Lowest energy at 2 flux quanta per cell in a hexagonal lattice with plane group p6

A spinless charge in the infinite plane has H = (−i∇ − A)² + V, with

V = −0.2 C₁ − 0.1 C₂ + 0.1 C₃
C₁ = cos x + cos y + cos(x − y)
C₂ = cos(2x − y) + cos(x − 2y) + cos(x + y)
C₃ = cos(3x − 2y) + cos(2x + y) + cos(x − 3y)

The coordinates are the phases bᵢ·r of the cell's reciprocal basis, so ∇² = ∂x² + ∂x∂y + ∂y², with energies in units of ħ²b₁²/2m. Reciprocal vectors G = (h, j) have integer entries, and |G|² = h² + hj + j². Lengths are in units of 1/b₁. The field B = curl A is uniform, and B times the cell's area is 2π × 2. Bound the bottom E₀ of the spectrum.

Bounds are rounded outwards (lower ones down, upper ones up) unless marked ≈, and the factors exp(−X/2) and √(1 − exp(−X)) below are rounded up. Percentages come from the printed numbers.

The cell's area is 4π²/√0.75, so B ≈ 0.2756644, and without V the Landau levels are (2n + 1)B. Term by term V ≥ −(0.2×3 + 0.1×3 + 0.1×3) = −1.2, and subdividing the cell proves V ≥ v = −0.636. Hence E₀ ≥ B + v ≥ −0.361. By the diamagnetic inequality, E₀ is also at least its value with no field, which plane waves put above −0.089. To mix the two, let K = (−i∇ − A)² ≥ B and write H = 0.4K + (0.6K + V). The bracket is at least the bottom of −0.6∇² + V, which plane waves put above −0.160. So E₀ ≥ 0.4B − 0.160 ≥ −0.050, better than either.

Let P project on the lowest Landau level. It turns a wave exp(iG·r) into exp(−X/2) times a unitary, with X = |G|²/2B. These are the waves of V and V²:

wave | G² | sum of coefficients' sizes ≤ | X | exp(−X/2) ≤
C₁ | 1 | 3 | 1.814 | 0.404
C₂ | 3 | 3 | 5.44 | 0.066
C₃ | 7 | 3 | 12.7 | 0.002
C₄ = cos 2x + cos 2y + cos(2x − 2y) | 4 | 3 | 7.26 | 0.027
C₅ = cos(3x − y) + cos(2x − 3y) + cos(x + 2y) | 7 | 3 | 12.7 | 0.002
C₆ = cos 3x + cos 3y + cos(3x − 3y) | 9 | 3 | 16.3 | 0.001
C₇ = cos(4x − 2y) + cos(2x − 4y) + cos(2x + 2y) | 12 | 3 | 21.8 | 0.001
C₈ = cos(4x − y) + cos(3x − 4y) + cos(x + 3y) | 13 | 3 | 23.6 | 0.001
C₉ = cos(4x − 3y) + cos(3x + y) + cos(x − 4y) | 13 | 3 | 23.6 | 0.001
C₁₀ = cos 4x + cos 4y + cos(4x − 4y) | 16 | 3 | 29.0 | 0.001
C₁₁ = cos(5x − 3y) + cos(3x + 2y) + cos(2x − 5y) | 19 | 3 | 34.5 | 0.001
C₁₂ = cos(5x − y) + cos(4x − 5y) + cos(x + 4y) | 21 | 3 | 38.1 | 0.001
C₁₃ = cos(6x − 4y) + cos(4x + 2y) + cos(2x − 6y) | 28 | 3 | 50.8 | 0.001

So ‖PVP‖ ≤ 0.6×0.404 + 0.3×0.066 + 0.3×0.002 = 0.2628. Each wave leaks out of the level with amplitude √(1 − exp(−X)), so the squared coupling to higher levels is at most (0.6×0.915 + 0.3×0.998 + 0.3×1)² ≤ 1.319. It's also at most ‖PV²P‖, and
V² = 0.09 + 0.07 C₁ + 0.03 C₂ + 0.03 C₃ + 0.03 C₄ − 0.01 C₅ − 0.01 C₆ − 0.015 C₇ − 0.01 C₈ − 0.02 C₉ − 0.01 C₁₀ − 0.01 C₁₁ + 0.01 C₁₂ + 0.005 C₁₃
makes that at most 0.09 + 0.21×0.404 + 0.09×0.066 + 0.09×0.002 + 0.09×0.027 + 0.03×0.002 + 0.03×0.001 + 0.045×0.001 + 0.03×0.001 + 0.06×0.001 + 0.03×0.001 + 0.03×0.001 + 0.03×0.001 + 0.015×0.001 ≤ 0.184. The two blocks of H are at least B − 0.2628 ≥ 0.0128 and 3B + v ≥ 0.1909. The 2×2 matrix with that diagonal and squared coupling 0.184 gives E₀ ≥ −0.337, which is no improvement. From above, the level's Gaussian state damps each wave by exp(−X). Centred at (0, 0)π, where C₁ ≈ 3.00, C₂ ≈ 3.00 and C₃ ≈ 3.00, it gives E₀ ≤ 0.177.

The unitaries for (1, 0) and (0, 1) commute up to exp(±2πi × 1/2), so they reduce to 2×2 clock and shift matrices, times phases exp(iθ₁) and exp(iθ₂). Now let P keep N levels. At each θ, Ritz's method gives an upper bound. Any E < (2N + 1)B + v is a lower one if no eigenvalue falls below it on subtracting [PV²P − (PVP)²]/[(2N + 1)B + v − E] (Schur). The best state's energy is stationary in θ, so a grid of half-spacing δ misses it by at most ½Σ|V(G)|(|h| + |j|)²δ² ≈ 4.20δ², an allowance that the lower bounds include.

N | (2N + 1)B + v | E₀ ≥ | E₀ ≤ | width/(B − E₀) | allowance for θ | time
1 | 0.19 | −0.184 | 0.147 | 148% | 0.0036 | 1.5 s
2 | 0.74 | −0.018 | 0.108 | 56% | 0.0036 | 1.8 s
4 | 1.84 | 0.042 | 0.060 | 8.1% | 0.00039 | 3.5 s
8 | 4.05 | 0.0512 | 0.0536 | 1.1% | 4.4×10⁻⁵ | 6.9 s
32 | 17.28 | 0.052257 | 0.052303 | 0.021% | 4.4×10⁻⁵ | 30 s

So 0.052257 ≤ E₀ ≤ 0.052303, and the lattice lowers the energy by between 0.223361 and 0.223408. The lowest level's upper bound alone finds 58% of the proved 0.223361. At other fields:

flux quanta | B | E₀ | B − E₀
0 | 0 | [−0.089, −0.088] | [0.088, 0.089]
1 | 0.1378 | [−0.028, −0.011] | [0.148, 0.166]
2 | 0.2756644 | [0.052257, 0.052303] | [0.223361, 0.223408]
4 | 0.5513 | [0.218, 0.220] | [0.331, 0.334]